The saturation field of the two-orbital Kanamori model on the chain

Spin-½ electrons move on an infinite one-dimensional lattice. Each site i also has a second orbital, labelled i′. The bonds are j–(j+1). Each site has two bonds.

  H = Σ_bonds [−t T_ij − t′ T_i′j′] + Σ_sites [U d_i + U₂ d_i′ + U′ n_i n_i′ − J_H(2 S_i·S_i′ + (1/2) n_i n_i′ − P_ii′)],

with T_ij = Σ_σ (c†_iσ c_jσ + h.c.), n_i = n_i↑ + n_i↓, d_i = n_i↑ n_i↓, S_i the spin at i and P_ij = c†_i↑ c†_i↓ c_j↓ c_j↑ + h.c. Here t = 1, t′ = 0.5, U = 4, U₂ = 4, U′ = 3.2 and J_H = 0.4. There are n = 2 electrons per site. A field adds −ω times the total Sᶻ. What is the least ω = ω_c at which the state with all spins up is a ground state?

Bounds are rounded outwards (lower ones down, upper ones up), and Lanczos's values of Δ up. Percentages come from the printed bounds.

A lower bound on ω_c. The polarized state cannot hop, and is an eigenstate of H with energy 2.8 per site. If one flipped spin changes H by Δ, a dilute gas of them wins for ω < −Δ. Apply 3 S⁻_i + S⁻_i′, summed over the cells R with phase exp(ikR) at k = π. Lanczos's recursion from this state has the diagonal elements 0.16, ≈4.5022, ≈4.3785, ≈4.0993, ≈3.9118 and squared couplings 7.5024, ≈3.9379, ≈4.3264, ≈4.8508. Numbers marked ≈ are rounded from exact fractions, which the later steps use. Two vectors give Δ ≤ −1.1640, and further ones −1.3064, −1.3310 and −1.3370.
A larger basis has every configuration, up to translation, that H reaches in a few steps from a flip within one site. With 100 of them, the lowest Δ is about 0.000 at k = 0, −0.078 at π/6, −0.311 at π/3, −0.654 at π/2, −1.001 at 2π/3, −1.250 at 5π/6 and −1.339 at π. At k = π the proved bounds are:
steps | configurations | ω_c is at least
1 | 12 | 1.1688
2 | 20 | 1.3138
3 | 28 | 1.3353
4 | 36 | 1.3387
6 | 52 | 1.3394
Going on to 100 configurations adds nothing at this precision.
The flip can also fall apart. A hole at k = π changes H by at most −4.8000, and a distant down electron at k = 0 by at most 5.2000, which together prove nothing.

An upper bound. Spread the terms of one cell of H − ωSᶻ − μ Σ (n_i + n_i′) over equivalent places in a cluster operator h. The whole is then a positive sum of symmetric copies of h, so if all spins up is lowest in each, it is an exact ground state. The table has the least ω for which this was proved, with each type of term's total shared equally and with the shares optimized.
row | sites | bonds | equal weights | optimized | excess over 1.3394 | seconds
(a) | 0 1 | 1 | 2.133 | 2.133 | 59% | <0.1
(b) | 0 1 2 | 2 | 2.038 | 1.665 | 24% | 1
(c) | 0 1 2 3 | 3 | 1.927 | 1.478 | 10% | 20

Row (a), with sites numbered from 1 as listed, has bonds 12. At ω = 2.14 and μ = 6.253, take
  h = −T_12 − 0.5 T_1′2′ + 0.4(P_11′ + P_22′)/2 − 0.8(S_1·S_1′ + S_2·S_2′)/2 + 4(d_1 + d_2)/2 + 4(d_1′ + d_2′)/2 + 3(n_1 n_1′ + n_2 n_2′)/2 − 6.253(n_1 + n_2)/2 − 6.253(n_1′ + n_2′)/2 − 2.14(Sᶻ_1 + Sᶻ_2)/2 − 2.14(Sᶻ_1′ + Sᶻ_2′)/2.
All spins up has −11.846. With Sᶻ lower by ½, 1, 3/2, … the lowest levels exceed that by about 0.009, 0.004, 0.28, 0.56, 1.35, 2.14, 3.22, 4.28. So ω_c ≤ 2.14. The table's 2.133 has a separate certificate, not shown, with less rounded coefficients.

Row (b) has bonds 12 23. At ω = 1.67 and μ = 5.347, take
  h = −(T_12 + T_23)/2 − 0.5(T_1′2′ + T_2′3′)/2 − 0.002(P_11′ + P_33′)/2 + 0.402 P_22′ + 0.011(S_1·S_1′ + S_3·S_3′)/2 − 0.811 S_2·S_2′ + 1.017(d_1 + d_3)/2 + 2.983 d_2 + 0.859(d_1′ + d_3′)/2 + 3.141 d_2′ + 1.111(n_1 n_1′ + n_3 n_3′)/2 + 1.889 n_2 n_2′ − 1.851(n_1 + n_3)/2 − 3.496 n_2 − 1.775(n_1′ + n_3′)/2 − 3.572 n_2′ − 0.992(Sᶻ_1 + Sᶻ_3)/2 − 0.678 Sᶻ_2 − 0.183(Sᶻ_1′ + Sᶻ_3′)/2 − 1.487 Sᶻ_2′.
All spins up has −9.564. The levels exceed that by about 0.09, 0.002, 0.005, 0.004, 0.04, 0.08, 0.33, 0.51, 1.55, 1.90, 2.93, 3.34. So ω_c ≤ 1.67. The table's 1.665 has a separate certificate.

Row (c) has bonds 12 23 34. At ω = 1.48 and μ = 5.054, take
  h = −0.5(T_12 + T_34)/2 − 0.5 T_23 − 0.25(T_1′2′ + T_3′4′)/2 − 0.25 T_2′3′ − 0.001(P_11′ + P_44′)/2 + 0.401(P_22′ + P_33′)/2 + 0.018(S_1·S_1′ + S_4·S_4′)/2 − 0.818(S_2·S_2′ + S_3·S_3′)/2 + 0.24(d_1 + d_4)/2 + 3.76(d_2 + d_3)/2 + 0.114(d_1′ + d_4′)/2 + 3.886(d_2′ + d_3′)/2 + 0.257(n_1 n_1′ + n_4 n_4′)/2 + 2.743(n_2 n_2′ + n_3 n_3′)/2 − 0.404(n_1 + n_4)/2 − 4.65(n_2 + n_3)/2 − 0.342(n_1′ + n_4′)/2 − 4.712(n_2′ + n_3′)/2 − 0.451(Sᶻ_1 + Sᶻ_4)/2 − 1.029(Sᶻ_2 + Sᶻ_3)/2 − 0.067(Sᶻ_1′ + Sᶻ_4′)/2 − 1.413(Sᶻ_2′ + Sᶻ_3′)/2.
All spins up has −8.788. The levels exceed that by about 0.02, 0.0007, 0.006, 0.002, 0.01, 0.01, 0.10, 0.14, 0.44, 0.58, 1.00, 1.14, 1.86, 2.00, 2.76, 2.96. So ω_c ≤ 1.48. The table's 1.478 has a separate certificate.

Row (c) is best, and equal weights reach only 1.927. Result: 1.3394 ≤ ω_c ≤ 1.478. So no larger complex can lie more than 0.1386 per flip below the best of the trial states. The upper bound comes from the separate certificate for row (c).